Building the Kantorovich potential of four electrons on 8 sites of a face-centred cubic lattice

A finite lattice model has four electrons, at most one per site. With coordinates in units of 1/√2, the sites are A (2,0,0), B (1,0,1), C (0,1,1), D (2,1,1), E (1,2,1), F (0,3,1), G (1,1,2), H (1,3,2). The Coulomb pair energy 36/r is rounded to w = 36, 25, 21, 18, 16, 14 at squared distances r² = 1, 2, 3, 4, 5, 7. The mean occupations are ρ = A 0.5, B 0.3, C 0.2, D 0.6, E 0.7, F 0.7, G 0.7, H 0.3. A plan is a mixture of configurations (lists of occupied sites) with these means, and V is the least mean repulsion of any plan. No quantum state with these occupations has less.

The pair energies are
   B  C  D  E  F  G  H
A 36 21 36 21 14 21 14
B    36 36 25 16 36 16
C       25 36 25 36 21
D          36 18 36 21
E             36 36 36
F                21 36
G                   25

Given any potential u on the sites, call a configuration's repulsion minus its sum of u its net energy. If c is the lowest of the 70 net energies, averaging gives V ≥ c + Σ u_i ρ_i. Start from u = 0. The lowest configurations are ACFH, AFGH, so V ≥ c = 21 + 14 + 14 + 25 + 21 + 36 = 131.

If every lowest configuration has at most k electrons in a set S, but ρ(S) > k, raising u on S by δ gains δ(ρ(S) − k), until a fuller configuration ties. Each step scans many sets for an S with a large gain. It lists the configurations that are lowest, then one that ties with them soonest and its present net energy.
1. S = BDEG has ρ = 2.3 but gets at most 1 from ACFH, AFGH. BDFH has 2 there, at 143, so δ = 12. Now u = (0, 12, 0, 12, 12, 0, 12, 0), c = 119, V ≥ 146.6.
2. S = CE has ρ = 0.9 but gets none from AFGH, BDFH. ABEF has 1 there, at 148 − 12 − 12 = 124, so δ = 5. Now u = (0, 12, 5, 12, 17, 0, 12, 0), c = 119, V ≥ 151.1.
3. S = BCDEG has ρ = 2.5 but gets at most 2 from ABEF, ABEH, AFGH, BDFH. BCDH has 3 there, at 155 − 12 − 5 − 12 = 126, so δ = 7. Now u = (0, 19, 12, 19, 24, 0, 19, 0), c = 105, V ≥ 154.6.
4. S = CDEG has ρ = 2.2 but gets at most 2 from ABEF, ABEH, BCDH, BDEF, BDFH. CDFG has 3 there, at 161 − 12 − 19 − 19 = 111, so δ = 6. Now u = (0, 19, 18, 25, 30, 0, 25, 0), c = 93, V ≥ 155.8.
5. S = DEGH has ρ = 2.3 but gets 2 from BCDH, BDEF, CDFG. BDEH has 3 there, at 170 − 19 − 25 − 30 = 96, so δ = 3. Now u = (0, 19, 18, 28, 33, 0, 28, 3), c = 87, V ≥ 156.7.
6. S = A has ρ = 0.5 but gets none from BCDH, BDEF, BDEH, CDFG, CDGH. AEFG has 1 there, at 149 − 33 − 28 = 88, so δ = 1. Now u = (1, 19, 18, 28, 33, 0, 28, 3), c = 87, V ≥ 157.2.
7. S = AD has ρ = 1.1 but gets 1 from AEFG, BCDH, BDEF, BDEH, CDFG, CDGH. ACDH has 2 there, at 138 − 1 − 18 − 28 − 3 = 88, so δ = 1. Now u = (2, 19, 18, 29, 33, 0, 28, 3), c = 86, V ≥ 157.3.
8. S = ABDG has ρ = 2.1 but gets 2 from ACDH, AEFG, BCDH, BDEF, BDEH, CDFG, CDGH. ADFG has 3 there, at 146 − 2 − 29 − 28 = 87, so δ = 1. Now u = (3, 20, 18, 30, 33, 0, 29, 3), c = 84, V ≥ 157.4.

The lowest configurations can now be mixed into ρ, and such a plan attains the bound:
probability | configuration | repulsion | sum of u
0.4 | AEFG | 21 + 14 + 21 + 36 + 36 + 21 = 149 | 65
0.3 | BDEH | 36 + 25 + 16 + 36 + 21 + 36 = 170 | 86
0.2 | CDFG | 25 + 25 + 36 + 18 + 36 + 21 = 161 | 77
0.1 | ADFG | 36 + 14 + 21 + 18 + 36 + 21 = 146 | 62
Hence V = 0.4·149 + 0.3·170 + 0.2·161 + 0.1·146 = 157.4, which is 34.21 below the mean field, Σ_{i<j} w_ij ρ_i ρ_j = 191.61. Relative to that 34.21, the gap was 77% initially, 18% after step 2, 4.7% after step 4, 0.58% after step 6 and 0.29% after step 7.

Other starting points would have given:
trial potential | u, rounded | lowest | V ≥ | gap
the Hartree potential Σ_{j≠i} w_ij ρ_j | 80, 106, 111, 103, 108, 78, 98, 97 | BCDH | 121.7 | 104%
the Fermi–Amaldi potential, 3/4 of Σ_{j≠i} w_ij ρ_j | 60, 79, 83, 77, 81, 59, 73, 72 | BCDH | 131.2 | 77%
the potential of ρ less the one unit of charge nearest the site (its own first) | 62, 80, 82, 89, 97, 68, 87, 71 | BCDH, BDEF, BDEH | 155.5 | 5.6%